Is there a gap in a qutrit chain with the moves 01 ↔ 10 and 02 ↔ 11?

Each site of an infinite chain has the states |0⟩, |1⟩, |2⟩, and H = Σhᵢ, where hᵢ acts on 2 consecutive sites as P₁ + P₂ + P₃, with orthogonal projectors on
P₁: 2|01⟩ − |10⟩
P₂: |02⟩ − 2|11⟩
P₃: the span of |12⟩, |20⟩, |22⟩
Bound Δ, the infimum of the positive spectrum over all finite defects and domain walls between zero-energy states.

All bounds are rounded outwards (lower ones down, upper ones up). The percentage width comes from the printed bounds, as does the percentage after “at least”, which is rounded down.

The moves conserve the count N(1) + 2N(2). Up to period 3, the repeating pattern on which no term acts is 0.

Upper bounds. H maps a finite defect in such patterns only to other shapes and positions of it, and any positive level among these is at least Δ (z is the Bloch phase per step, tried at ±1). A search of hundreds of defects for low levels gave this example:
- …000 1 000… only hops, in steps of 1. On it 5H = 5 − 2z − 2z⁻¹. At z = 1 this is 1/5.

On 3 sites, h₁+h₂ splits the strings on which it acts into connected classes:
001 010 100: [[4,−2,0], [−2,5,−2], [0,−2,1]]/5, eigenvalues 0, 3/5, 7/5
002 011 020 101 110: [[1,−2,0,0,0], [−2,8,0,−2,0], [0,0,6,0,−2], [0,−2,0,5,−2], [0,0,−2,−2,5]]/5, characteristic polynomial (x − 1)(625x⁴ − 2500x³ + 3025x² − 1050x + 64), eigenvalues 0.0769, 0.445, 1, 1.55, …
012 021 102 111: [[9,0,−2,0], [0,1,0,−2], [−2,0,2,−2], [0,−2,−2,8]]/5, characteristic polynomial 125x⁴ − 500x³ + 565x² − 130x + 4, eigenvalues 0.0363, 0.257, 1.74, 1.96
022 112: [[6,−2], [−2,9]]/5, eigenvalues 1, 2
120 (and 3 more with this spectrum): 2
121 (and 3 more with this spectrum): 1
201 210: [[9,−2], [−2,1]]/5, characteristic polynomial 5x² − 10x + 1, eigenvalues (5 − 2√5)/5, (5 + 2√5)/5
202 211: [[6,−2], [−2,4]]/5, characteristic polynomial 5x² − 10x + 4, eigenvalues (5 − √5)/5, (5 + √5)/5

A short certificate, checked exactly, is M = 0.34{h₁,h₂} + 0.44{h₂,h₃} + 0.22{h₃,h₄} + 0.55{h₁,h₃} + 0.45{h₂,h₄} + {h₁,h₄} + ΣᵢΣ_P aᵢ(P) Pᵢ ≥ 0, where h = ΣP:
projector | a₁, a₂, a₃, a₄ | 1 − Σa
P₁ | 0.07, 0.4, 0.35, 0.07 | 0.11
P₂ | 0.15, 0.3, 0.3, 0.14 | 0.11
P₃ | 0.22, 0.4, 0.25, 0.02 | 0.11
The anticommutators have total weight 1 at each distance up to 3, as in H², and farther terms commute and have products ≥ 0. So the translates of M add up to at most H² − 0.11H, and Δ ≥ 0.11.

Lower bounds. Let εₘ be the least nonzero level of m consecutive terms with open ends. Terms more than 1 apart commute, so their products are ≥ 0, and ‖h‖ ≤ 1. Squaring the block and adding its translates, as Knabe did, then gives Δ ≥ (mεₘ − 1)/(m − 1), which no length below makes positive. More flexibly, a semidefinite program makes Σᵢⱼhᵢhⱼ/(m − |i − j|) − γΣhᵢ/m + Y⊗1 − 1⊗Y ≥ 0 on the block, where Y acts on the excited states of m − 1 terms, within each class of strings that they connect. Over all translates Y cancels and only distant products are missing, so H² ≥ γH and Δ ≥ γ.
m | largest matrix | εₘ ≥ | in the class of | unknowns in Y | γ | seconds
2 | 5 | 0.0363 | 012 | 5 | fails (≈ −0.77) | 0.03
3 | 12 | 0.0701 | 0012 | 45 | 0.105 | 0.1
4 | 30 | 0.0803 | 00012 | 253 | 0.199999 | 0.4
5 | 76 | 0.0844 | 000012 | – | not run | 0.1
6 | 196 | 0.0857 | 0000012 | – | not run | 0.3

What mattered at m = 4. Each version of that inequality is limited by a worst block state (uncertified), whose products at distance 0, 1, … add up to about the best γ, in units of its energy. With Y = 0 it has <1, 3, 52, 45% of its energy on successive terms, whereas Y forces equal shares.
version | % of its energy in the leading parts of h | products by distance | γ
Y = 0 | P₁: 58, P₂: 42, the rest: <1 | 1.000, −1.253, 0.060, 0.003 | none
no products beyond distance 1 | P₂: 38, P₁: 36, P₃: 26 | 1.000, −1.172 | none
full | P₁: 100 | 1.000, −0.800, ≈0, ≈0 | 0.199999

So 0.199999 ≤ Δ ≤ 1/5, a width of under 0.001% of the upper bound. The level ε₆ ≤ 0.0858, with ≈0, ≈0, <1, 5, 52, 43% of its energy on successive terms, lies at least 57% below Δ: the ends put it inside the bulk gap.